Delsarte–Yudin bounds for 160 particles on the sphere S²³ with the Coulomb repulsion 1/r

N = 160 classical particles lie on the unit sphere in ℝ²⁴, and r is the chord between two. The energy E sums 1/r over all 12720 pairs, and E₀ is its minimum.

Bounds are rounded outwards (lower ones down, upper ones up). Gaps come from the printed bounds.

With t = x·y = 1 − r²/2, a pair has f(t) = 1/(2 − 2t)^(1/2). The zonal polynomials of S²³ are P₁ = t, P₂ = (24t² − 1)/23, P₃ = (26t³ − 3t)/23, P₄ = (728t⁴ − 156t² + 3)/575, … By the addition theorem, each structure factor S_k = 1 + (1/80) Σ_pairs P_k(t) is a sum of squares. For h = Σ c_k P_k,
E = 12800 c₀ − 80 h(1) + Σ_pairs (f − h) + 80 Σ_(k≥1) c_k S_k,
so E₀ ≥ 12800 c₀ − 80 h(1) if h ≤ f and c₁, c₂, … ≥ 0.

Where should h touch f? The uniform moments are ⟨t^j⟩ = 0, 1/24, 0, 1/208, … If S₁ to S_m vanished, a particle's 159 partners would have Σ t^j = 160⟨t^j⟩ − 1 = −1, 17/3, −1, −3/13, … up to j = m. Rule m, the Gauss or Radau quadrature for these sums, puts w partners at each root t of a polynomial. As f's derivatives are nonnegative, its Hermite interpolant there is an h ≤ f. Each has c_k ≥ 0, and proves E₀ ≥ 80 Σ w f. The last column is the rule's own 1 + Σ w P_(m+1)(t), which no real configuration can make negative. All entries are calculated from the unrounded t and w.
m | polynomial | t (w) | f(t) | lower bound | S_(m+1)
1 | 159t + 1 | −0.006 (159) | 0.7049 | 8966 | −5.9
2 | (t + 1)(237t − 7) | −1 (5.53), 0.030 (153.47) | 0.5000, 0.7178 | 9033.8 | −5.1
3 | 405t² + 69t − 14 | −0.290 (48.83), 0.119 (110.17) | 0.6226, 0.7535 | 9073.25 | 0.76
At m = 4 the rule needs w = −1.1 at t = −1. Rule 3 has S₅ = 1.3, S₆ = 1.1, S₇ = 0.91, S₈ = 0.99, S₉ = 1.0, and nothing negative up to k = 16, so by duality those degrees add nothing.

For an explicit h of degree 3, round the nodes to −0.3, −0.3, 0.1, 0.1 (doubled where h is tangent). Calculated unrounded and shown to 6 decimals, f's divided differences are
order 0: 0.620174, 0.620174, 0.745356, 0.745356
order 1: 0.238528, 0.312956, 0.414087
order 2: 0.186069, 0.252827
order 3: 0.166896
h = 0.620174 + 0.238528(t + 0.3) + 0.186069(t + 0.3)² + 0.166896(t + 0.3)²(t − 0.1)
= 0.706976 + 0.355176t + 0.269517t² + 0.166896t³
= 0.718206 + 0.374434 P₁ + 0.258287 P₂ + 0.147639 P₃.
Here f − h = (t + 0.3)²(t − 0.1)² f⁽⁴⁾(ξ)/24 ≥ 0, h(1) = 1.498566 and E₀ ≥ 9073.1.

The best of 50 numerical descents has, numerically, 160 inequivalent sites, with t from −0.49 to 0.282. Its verified energy gives 9073.25 ≤ E₀ ≤ 9074.93. Random positions average 9148.99, so the correlation energy (the amount that the upper bound saves) is 74.06. Relative to the correlation energy, the gap is 147% at degree 1, 56% at 2 and 2.3% at 3.

Of the remaining gap of 1.68, Σ (f − h) supplies 89.7% (all shares are uncertified, and from unrounded values). Here the trial's pairs are assigned to the relaxed optimum's nearest shell in t:
r | partners, relaxed | partners, trial | share of gap
1.327 | 110 | 112.33 | 57.4%
1.606 | 48.8 | 46.68 | 32.3%
The S_k supply 10.3%. Forbidding P_k at degree 3 adds the last column to the relative gap. A 0 means zero within the solvers' tolerance.
k | c_k | relaxed S_k | trial S_k | share of gap | loss
1 | 0.375 | 0 | 2.0×10⁻⁹ | under 0.1% | 1800%
2 | 0.261 | 0 | 0.00018 | 0.2% | 144%
3 | 0.155 | 0 | 0.014 | 10.1% | 53%

No slack term can exceed the gap, so a ground state has every r ≥ 0.31 (by interval bounds on the last f − h; the trial's least is 1.199) and S₁ ≤ 1.68/(80c₁) ≤ 0.056, or |Σx| ≤ 3.0.